The dipole moment μ_z of pyruvic acid from density matrices under an energy cap

Pyruvic acid, C₃H₄O₃, has the SMILES CC(=O)C(=O)O, whose order numbers its heavy atoms. The conformer taken has these (x, y, z) in Å and their images under x → −x: C1 (0, 0.50, 1.42), C2 (0, −0.57, 0.35), O3 (0, −1.76, 0.57), C4 (0, −0.03, −1.10), O5 (0, 1.15, −1.36), O6 (0, −1.02, −2.01), H on C1 (0.88, 1.14, 1.31), H on C1 (0, 0.03, 2.40), H on O6 (0, −0.58, −2.88). Ĥ is the Coulomb Hamiltonian of 8 electrons (38 more are frozen) in 8 orbitals: 18a′² 3a″² 4a″² 19a′² of Hartree–Fock (RHF) in cc-pVDZ, and the lowest 4 of the 11 virtual combinations closest to the STO-3G space. Its rounded integrals define a finite-basis problem, not the continuum one. Energies are in mEh, with totals counted from E(RHF) = −340.558 Eh. The Fock levels are 18a′ −518 (56% on O5), 3a″ −516 (48% on O3), 4a″ −499 (53% on O5), 19a′ −430 (44% on O3), 5a″ 148 (30% on C2), 6a″ 314 (38% on C4), 20a′ 461 (33% on H) and 21a′ 539 (35% on H). Percentages are uncertified weights of orbitals on atoms (all H together) and, below, of vectors in excitations i → a of the RHF determinant (only the largest are listed).

ψ is the lowest of 900 ¹A′ states (in Cs), and A is the dipole moment μ_z, Σqz over all charges q, about the centre of nuclear charge (in D). Operators are projected on these states. Enclose ⟨A⟩ in ψ by semidefinite programs over the 580 elements of the one- and two-electron density matrices, given the electron number N, the spin S and an upper bound U on the energy. Bounds are rounded outwards. Widths are taken from the printed bounds; other table entries, intermediate steps and diagnostics use unrounded values.

The one-electron matrix of A has the rounded eigenvalues −5.02, −4.93, −3.99, −0.19, 4.15, 4.88, 5.77, 11.11, and the frozen electrons add −2.99. Filling the unrounded ones from either end with 4 pairs gives A₋ = −31.3 ≤ A ≤ A₊ = 48.9. Shell by shell, RHF gives −2.989 (frozen electrons) + 2×2.058 (18a′) − 2×4.663 (3a″) + 2×5.447 (4a″) − 2×1.498 (19a′) ≈ −0.30. Every state has ⟨O†O⟩ ≥ 0 for O ~ aa (D), a†a† (Q) and a†a (G), and ⟨O†O + OO†⟩ ≥ 0 for aaa (T1) and a†aa (T2). For O ~ a†a that keep its spin and spatial symmetry, the eigenstate ψ also obeys 12 Brillouin equations ⟨[Ĥ, O]⟩ = 0 (B) and, being the lowest, stability, ⟨[O†, [Ĥ, O]]⟩ ≥ 0 (St). So ⟨A⟩ lies between the extremes of A over all density matrices that pass these tests and have ⟨Ĥ⟩ ≤ U; no gap is needed. With U = −31.64, from full CI, verified dual solutions give these intervals, whose widths are in units of 0.0431, the distance from RHF's −0.3010 to the uncertified true −0.2579:
conditions | largest block | seconds | energy ≥ | ⟨A⟩ | width
D and occupations ≤ 2 | 20 | 0.48 | −3752 | [−23.0, 32.4] | 1300
DQ | 20 | 0.59 | −102 | [−2.0, 11.7] | 320
DQG | 32 | 1.7 | −33.0 | [−0.55, 0.07] | 14
DQG + B | 32 | 1.6 | −33.0 | [−0.34, −0.15] | 4.4
DQG + T1 + T2 | 256 | 94 | −31.685 | [−0.32, −0.20] | 2.8
DQG + T1 + T2 + B | 256 | 91 | −31.685 | [−0.273, −0.242] | 0.72

B removes 69% of the DQG width. It cannot raise the energy bound, since the relaxed set is closed under orbital rotations. T1 and T2 take the distance from that bound to U from 1.36 to 0.045, for which a square-root law predicts a width of 0.62×√(0.045/1.36) ≈ 0.11; it is 0.12. Keeping occupations between 0 and 2, DQG + B gives [−0.39, −0.04] without D, [−0.47, −0.06] without Q and [−1.4, 11.5] without G.

On states of this N and S, with the squares O†O sorted by O's spin, the DQG certificates read, with rounded multipliers, A + 0.55 ⪰ 0.115(U − Ĥ) + squares, whose mean in ψ includes 67% from singlet G, 12% from triplet G and 9.0% from singlet D; and 0.07 − A ⪰ 0.121(U − Ĥ) + squares, whose mean in ψ includes 67% from singlet G, 13% from triplet G and 6.7% from singlet D. DQG's extreme one-electron density matrices (uncertified) differ most in:
element | of A | at the minimum | in ψ | at the maximum
19a′–20a′ | 1.93 | −0.041 | 0.009 | 0.062
19a′–21a′ | 0.99 | −0.025 | −3×10⁻⁵ | 0.020
3a″–6a″ | 0.49 | −0.023 | −0.011 | 0.007
3a″–5a″ | 0.54 | 0.004 | 0.014 | 0.033
The minimum has |⟨[Ĥ, O]⟩| = 65 for the rotation of 19a′ into 20a′, and a violated doublet T2 condition, led by a†(3a″) a(4a″) a(6a″). The maximum has |⟨[Ĥ, O]⟩| = 67 for the rotation of 19a′ into 20a′, and a violated doublet T2 condition, led by a†(3a″) a(4a″) a(6a″).

Looser caps give these intervals, beside the extremes over genuine states under the same cap:
cap U | all ¹A′ states (uncertified) | DQG | DQG + B | DQG + B + St
none | – | [−31.3, 48.9] | [−30.3, 44.9] | [−12.7, 25.8]
0 (RHF) | [−1.7, 1.4] | [−1.8, 1.5] | [−1.0, 0.7] | [−1.0, 0.7]
−31.0 (CISD) | [−0.47, −0.04] | [−0.62, 0.14] | [−0.36, −0.12] | [−0.36, −0.12]
−31.64 (full CI) | [−0.276, −0.239] | [−0.55, 0.07] | [−0.34, −0.15] | [−0.34, −0.15]

Under the RHF and CISD caps, DQG + B gives a narrower interval than perfect knowledge of which density matrices belong to states would. With no cap, B and St leave 48% of DQG's interval, and B alone 94%. The RHF value, −0.30101, is first excluded by DQG + T1 + T2 + B, and that proves that correlation in this space raises ⟨A⟩ by 0.028 to 0.060 D. ⟨A⟩ is negative, as DQG + B is the first to prove.